Cutting a Möbius ladder with 7 rungs into fragments: lower bounds in the Hubbard model

The 14 sites have one orbital each, and the 21 bonds are 1–2–…–14, 1–8, 1–14, 2–9, 3–10, 4–11, 5–12, 6–13 and 7–14. The Hamiltonian is H = −t Σ hᵢⱼ + U Σ nᵢ↑nᵢ↓, where hᵢⱼ = Σσ (c†ᵢσ cⱼσ + h.c.) hops along a bond. Here t = 1 and U = 12, so energies are in units of t.

We bound E₀, the lowest energy of this finite lattice model with 14 electrons, using interacting pieces of at most six sites.

Bounds are rounded outwards (lower ones down, upper ones up). Gaps and percentages come from the printed numbers.

From above, the best determinant found, which breaks spin symmetry with |n↑ − n↓| up to 0.96, gives −3.421 and a matrix-product state of bond dimension 200 gives E₀ ≤ −4.196, with a hopping energy of −7.94. For a lower bound, put xᵢ = nᵢ − 1 and qᵢ = xᵢ²/2. Since Σxᵢ = 0, the on-site terms equal 12Σqᵢ. If H is cut into pieces, E₀ is at least the sum of their lowest eigenvalues, each taken over all electron numbers N and spins S (Anderson's bound).

Start with the bonds. Each term is shared equally among those of the 21 pieces that contain it. Like pieces share a row.

piece | how many | N, S | energy ≥
−h₁₂ + 4(q₁ + q₂) | 21 | 2, 0 | −0.8285

So E₀ ≥ −21×0.8285 = −17.3985.

The next table tunes the shares, then adds a free-electron piece that spans the whole graph (its minimum is −Σ|one-electron levels|), and then lets overlapping pieces trade terms Sᵢ·Sⱼ, xᵢxⱼ and longer hops that cancel in the sum.

pieces | how many | sites in each | equal | tuned | free piece | trades | gap/hopping energy | seconds
bonds | 21 | 2 | −17.40 | −17.40 | −14.89 | −14.89 | 135% | 0.2
stars (a site and its neighbours) | 14 | 4 | −8.43 | −5.80 | −5.80 | −5.80 | 20% | 0.5
connected triples | 42 | 3 | −10.48 | −8.70 | −8.70 | −8.70 | 57% | 0.4
squares | 7 | 4 | −8.89 | −8.89 | −8.89 | −8.89 | 59% | 0.3
connected sets of four | 77 | 4 | −9.43 | −5.80 | −5.80 | −5.66 | 18% | 2.6
fused squares (joined in pairs where they share a bond) | 7 | 6 | −6.07 | −4.93 | −4.93 | −4.91 | 9.0% | 4.2
bonds with all their neighbours | 21 | 6 | −6.53 | −4.93 | −4.93 | −4.82 | 7.9% | 13

For the bonds with all their neighbours, the three steps remove 69%, 0% and 5% of the equal shares' gap. The connected triples end above the squares, although the latter have up to four sites.

Here is a whole certificate on the bonds with all their neighbours, with the shares from the column “tuned” rounded. Copies are images under the symmetries of H. A piece's slack is its mean in the symmetry-averaged trial state less its bound.

piece | copies | N, S | energy ≥ | slack
−0.06(h₁₂ + h₂₉ + h₃₄ + h₃,₁₀) − 0.15h₂₃ − 0.01h₉,₁₀ + 0.03(q₁ + q₄) + 1.53(q₂ + q₃) + 0.12(q₉ + q₁₀) | 14 | 6, 0 | −0.092 | 0.016
−0.36(h₁₂ + h₂₃ + h₈₉ + h₉,₁₀) − 0.06(h₁₈ + h₃,₁₀) − 0.64h₂₉ + 0.54(q₁ + q₃ + q₈ + q₁₀) + 7.56(q₂ + q₉) | 7 | 6, 0 | −0.522 | 0.075

So E₀ ≥ −14×0.092 − 7×0.522 = −4.942. The slacks of all copies add up to 0.749, which is this certificate's gap up to rounding, and 70% of that lies in the piece on {1, 2, 3, 8, 9, 10} and its images. The best entry in the table of all the cuts gives −4.82 ≤ E₀ ≤ −4.196.